Testing 14 moments of five fermion modes

The c are fermion operators, and n = c†c. Does any state have these means?
  (a) ⟨n₁⟩ = 0.6, ⟨n₂⟩ = 0.7, ⟨n₄⟩ = 0.9, ⟨n₁n₂⟩ = 0.4, ⟨n₁n₃⟩ = 0.1, ⟨n₂n₃⟩ = 0.2, ⟨n₂n₄⟩ = 0.6, ⟨n₂n₅⟩ = 0.2, ⟨n₄n₅⟩ = 0.3, ⟨c†₁c₂⟩ = −0.2, ⟨n₃c†₁c₂⟩ = −0.1, ⟨n₄c†₁c₃⟩ = 0.1, ⟨n₄c†₂c₃⟩ = 0.3, ⟨c†₂c†₃c₅c₄⟩ = 0
  (b) ⟨n₁⟩ = 0.66, ⟨n₂⟩ = 0.8, ⟨n₄⟩ = 0.24, ⟨n₁n₂⟩ = 0.34, ⟨n₁n₃⟩ = 0.16, ⟨n₂n₃⟩ = 0.04, ⟨n₂n₄⟩ = 0.16, ⟨n₂n₅⟩ = 0.56, ⟨n₄n₅⟩ = 0.14, ⟨c†₁c₂⟩ = 0.06, ⟨n₃c†₁c₂⟩ = −0.28, ⟨n₄c†₁c₃⟩ = −0.2, ⟨n₄c†₂c₃⟩ = −0.12, ⟨c†₂c†₃c₅c₄⟩ = 0.04
  (c) ⟨n₁⟩ = 0.52, ⟨n₂⟩ = 0.44, ⟨n₄⟩ = 0.66, ⟨n₁n₂⟩ = 0.1, ⟨n₁n₃⟩ = 0.36, ⟨n₂n₃⟩ = 0.08, ⟨n₂n₄⟩ = 0.4, ⟨n₂n₅⟩ = 0.4, ⟨n₄n₅⟩ = 0.56, ⟨c†₁c₂⟩ = −0.46, ⟨n₃c†₁c₂⟩ = −0.22, ⟨n₄c†₁c₃⟩ = −0.08, ⟨n₄c†₂c₃⟩ = −0.08, ⟨c†₂c†₃c₅c₄⟩ = −0.2
  (d) ⟨n₁⟩ = 0.92, ⟨n₂⟩ = 0.68, ⟨n₄⟩ = 0.92, ⟨n₁n₂⟩ = 0.38, ⟨n₁n₃⟩ = 0.28, ⟨n₂n₃⟩ = 0.14, ⟨n₂n₄⟩ = 0.28, ⟨n₂n₅⟩ = 0.26, ⟨n₄n₅⟩ = 0.34, ⟨c†₁c₂⟩ = −0.42, ⟨n₃c†₁c₂⟩ = 0.06, ⟨n₄c†₁c₃⟩ = −0.04, ⟨n₄c†₂c₃⟩ = −0.24, ⟨c†₂c†₃c₅c₄⟩ = 0.24

(a) For A = x₁·c†₁c₃c₂ + x₂·n₂c₃ + x₃·c†₂c₅c₄ + x₄·n₄c₂ with real x, every state has ⟨A†A + AA†⟩ = xᵀMx ≥ 0 (the T2 condition). Here Mᵢⱼ is the real part of ⟨Oᵢ†Oⱼ + OⱼOᵢ†⟩, for the operators O in A. The given means are real, so the adjoint of each operator has the same mean:
  M₁₁ = ⟨n₁⟩ − ⟨n₁n₂⟩ − ⟨n₁n₃⟩ + ⟨n₂n₃⟩; M₁₂ = −⟨c†₁c₂⟩ + ⟨n₃c†₁c₂⟩; M₁₃ = 0; M₁₄ = ⟨n₄c†₁c₃⟩
  M₂₂ = ⟨n₂⟩; M₂₃ = −⟨c†₂c†₃c₅c₄⟩; M₂₄ = −⟨n₄c†₂c₃⟩
  M₃₃ = ⟨n₂⟩ − ⟨n₂n₄⟩ − ⟨n₂n₅⟩ + ⟨n₄n₅⟩; M₃₄ = 0
  M₄₄ = ⟨n₄⟩
With the given numbers, M = [[0.3, 0.1, 0, 0.1], [0.1, 0.7, 0, −0.3], [0, 0, 0.2, 0], [0.1, −0.3, 0, 0.9]]. No principal 2 × 2 minor is negative. Completing squares,
  10xᵀMx = 2x₃² + (1/3)(3x₁ + x₂ + x₄)² + (5/3)(2x₂ − x₄)² + 7x₄².

No square has a negative coefficient, which proves nothing by itself. But the means are those of 2|11010⟩ + |10110⟩ − |10011⟩ − |01110⟩ + |01101⟩ + |01011⟩ + |00111⟩ (created in the order of the modes), of squared norm 10.

(b) With the given numbers, M = [[0.2, −0.34, 0, −0.2], [−0.34, 0.8, −0.04, 0.12], [0, −0.04, 0.22, 0], [−0.2, 0.12, 0, 0.24]]. Completing squares,
  50xᵀMx = (1/11)(−2x₂ + 11x₃)² + (1/3)(−5x₁ + 3x₂ + 6x₄)² + (1/15)(5x₁ − 36x₂)² − (2737/55)x₂².

The squared forms are independent, so a negative coefficient makes xᵀMx negative for some x, and no state has these means. For example, A = n₂c₃ + n₄c₂ + 2c†₁c₃c₂ demands 4⟨n₁⟩ + ⟨n₂⟩ + ⟨n₄⟩ − 4⟨c†₁c₂⟩ − 4⟨n₁n₂⟩ − 4⟨n₁n₃⟩ + 4⟨n₂n₃⟩ + 4⟨n₃c†₁c₂⟩ + 4⟨n₄c†₁c₃⟩ − 2⟨n₄c†₂c₃⟩ ≥ 0, but 4·0.66 + 0.8 + 0.24 − 4·0.06 − 4·0.34 − 4·0.16 + 4·0.04 + 4·(−0.28) + 4·(−0.2) − 2·(−0.12) = −0.08.

(c) With the given numbers, M = [[0.14, 0.24, 0, −0.08], [0.24, 0.44, 0.2, 0.08], [0, 0.2, 0.2, 0], [−0.08, 0.08, 0, 0.66]]. Completing squares,
  50xᵀMx = 10(x₂ + x₃)² + (4/3)(3x₁ + 3x₂ + x₄)² + (1/285)(−24x₁ + 95x₄)² − (667/95)x₁².

No state has these means: A = −n₂c₃ + c†₁c₃c₂ + c†₂c₅c₄ demands ⟨n₁⟩ + 2⟨n₂⟩ + 2⟨c†₁c₂⟩ − ⟨n₁n₂⟩ − ⟨n₁n₃⟩ + ⟨n₂n₃⟩ − ⟨n₂n₄⟩ − ⟨n₂n₅⟩ + ⟨n₄n₅⟩ − 2⟨n₃c†₁c₂⟩ + 2⟨c†₂c†₃c₅c₄⟩ ≥ 0, but 0.52 + 2·0.44 + 2·(−0.46) − 0.1 − 0.36 + 0.08 − 0.4 − 0.4 + 0.56 − 2·(−0.22) + 2·(−0.2) = −0.1.

(d) With the given numbers, M = [[0.4, 0.48, 0, −0.04], [0.48, 0.68, −0.24, 0.24], [0, −0.24, 0.48, 0], [−0.04, 0.24, 0, 0.92]]. Completing squares,
  25xᵀMx = 3(−x₂ + 2x₃)² + (2/7)(6x₁ + 7x₂ + 3x₄)² + (1/1001)(−43x₁ + 143x₄)² − (305/143)x₁².

No state has these means: A = −2n₂c₃ + n₄c₂ + 2c†₁c₃c₂ − c†₂c₅c₄ demands 4⟨n₁⟩ + 5⟨n₂⟩ + ⟨n₄⟩ + 8⟨c†₁c₂⟩ − 4⟨n₁n₂⟩ − 4⟨n₁n₃⟩ + 4⟨n₂n₃⟩ − ⟨n₂n₄⟩ − ⟨n₂n₅⟩ + ⟨n₄n₅⟩ − 8⟨n₃c†₁c₂⟩ + 4⟨n₄c†₁c₃⟩ + 4⟨n₄c†₂c₃⟩ − 4⟨c†₂c†₃c₅c₄⟩ ≥ 0, but 4·0.92 + 5·0.68 + 0.92 + 8·(−0.42) − 4·0.38 − 4·0.28 + 4·0.14 − 0.28 − 0.26 + 0.34 − 8·0.06 + 4·(−0.04) + 4·(−0.24) − 4·0.24 = −0.2.